Is there a bond in the 5gσ state of BH⁵⁺?

An electron in ℝ³ has H = −½Δ − 5/r_A − 1/r_B in atomic units, with A and B fixed R apart. In ξ = (r_A+r_B)/R and η = (r_B−r_A)/R, the level that becomes 5g in the united atom, 5gσ, has axial angular momentum m = 0, no node in ξ and 4 nodes in η. With its energy E(R), does W = E + 5/R have a well, or dip under its limit at infinite R?

Bounds are rounded outwards (lower ones down, upper ones up), with the well's depth rounded down and distances after "good to" up. The percentage comes from the printed numbers.

1sσ, 2pσ, 3dσ, 4fσ and 5gσ never cross, so at large R they end at −25/2 (n = 1 on A), −25/8 (n = 2 on A), −25/18 (n = 3 on A), −25/32 (n = 4 on A) and −1/2 (n = 1 on B) (in a tie B's state is lower, as it feels the larger neighbour), 5gσ with parabolic numbers n₁ = 0, n₂ = 0. There W ≈ −1/2 − 225/(4R⁴) (uncertified), which attracts at long range through the induced dipole.

With E = −2p²/R², 2r_Ar_B(H−E) is the sum of X = −∂(ξ²−1)∂ + p²(ξ²−1) − 6Rξ on ξ > 1 and Y = −∂(1−η²)∂ + p²(1−η²) − 4Rη on |η| < 1. X's lowest eigenvalue α and Y's fifth β grow with p and cancel at the level, so 5gσ lies above a trial energy exactly when α + β > 0 there. On Laguerre and Legendre series, X and Y are diagonal plus a sum of squares. Dropping the squares beyond a cut gives exact floors under α and β, and zeroing the coefficients beyond it gives ceilings.
An uncertified scan of the curve suggests three distances, and their energies the trial value W = −0.5012, where p² = 2.5R + 0.2506R²:
R = 12, p² ≈ 66.086: α ≥ −59.6 and β ≥ 60.6, so α + β ≥ 1.
R = 14, p² ≈ 84.118: α ≤ −69.642 and β ≤ 69.633, so α + β ≤ −0.009.
R = 16, p² ≈ 104.15: α ≥ −79.680 and β ≥ 79.688, so α + β ≥ 0.008.
So W is under −0.5012 at 14 but above it at 12 and 16, and has a minimum between. Shorter cuts at N Laguerre and L Legendre terms show how many that takes:
N | L | W(12) ≥ | W(14) ≤ | W(16) ≥ | well? | time
2 | 6 | −2.99061 | −0.21783 | −9.35795 | undecided | 10 ms
2 | 8 | −1.12472 | −0.33194 | −3.10210 | undecided | 10 ms
2 | 10 | −0.50709 | −0.44172 | −1.27092 | undecided | 10 ms
2 | 12 | −0.50552 | −0.50106 | −0.50377 | undecided | 10 ms
2 | 14 | −0.48654 | −0.50137 | −0.50376 | undecided | 10 ms
3 | 16 | −0.48341 | −0.50155 | −0.50092 | yes | 10 ms

Closer triples narrow it. W(13.6) is at least 6.0×10⁻⁶ under W(13.4) and 4.9×10⁻⁵ under W(13.8). W(13.5) is at least 6.4×10⁻⁷ under W(13.48) and 2.0×10⁻⁷ under W(13.52). So a minimum lies within 0.02 of 13.5, where W ≤ −0.50167.

Here are more enclosures along 5gσ. The kinetic energy T, and W's slope, which the virial theorem gives as −(W+T)/R from unrounded values, are uncertified.
R | E | W + 1/2 | T | slope
8.1 | [−0.970, −0.969] | [0.147, 0.149] | 0.848 | −0.061
11 | [−0.9156, −0.9155] | [0.0389, 0.0391] | 0.729 | −0.024
13.6 | [−0.86932, −0.86931] | [−0.00168, −0.00166] | 0.500 | 0.00016
17 | [−0.79483, −0.79482] | [−0.00072, −0.00070] | 0.498 | 0.00017
22 | [−0.72752, −0.72751] | [−0.00025, −0.00023] | 0.499 | 4.5×10⁻⁵
34 | [−0.64711, −0.64710] | [−0.00006, −0.00004] | 0.500 | 5.0×10⁻⁶
50 | [−0.60001, −0.60000] | [−0.00001, 0.00000] | 0.500 | 7×10⁻⁷

To cover the gaps between these points, note that the product RE falls as R grows, with slope −T. So a floor under E at R keeps W ≥ −0.503 inwards as far as (RE + 5)/(−0.503):
E(50) ≥ −0.6001 gives RW ≥ −25.005, good to 49.72.
E(49.72) ≥ −0.6006 gives RW ≥ −24.861832, good to 49.43.
E(49.43) ≥ −0.6012 gives RW ≥ −24.717316, good to 49.14.
E(49.14) ≥ −0.6018 gives RW ≥ −24.572452, good to 48.86.
E(48.86) ≥ −0.6024 gives RW ≥ −24.433264, good to 48.58.
E(48.58) ≥ −0.603 gives RW ≥ −24.29374, good to 48.3.
E(48.3) ≥ −0.6036 gives RW ≥ −24.15388, good to 48.02.
E(48.02) ≥ −0.6042 gives RW ≥ −24.013684, good to 47.75.
E(47.75) ≥ −0.6048 gives RW ≥ −23.8792, good to 47.48.
E(47.48) ≥ −0.6054 gives RW ≥ −23.744392, good to 47.21.
In all, 294 steps reach 0, the shortest 0.033 long at R = 13.6. W ≥ −0.502 takes 542 steps (6.2 s).

So the least W for R ≤ 50 is in [−0.502, −0.50167], a gap of 20% of the depth 0.00167 that comes next. 5gσ is bound by at least 0.00167 hartree (0.045 eV) against −1/2. Multiplying both charges by t, at R/t, multiplies E by t² and the repulsion by t³, so it stays bound for t < 1 + 0.00167×13.5/5, which is at least 1.0045.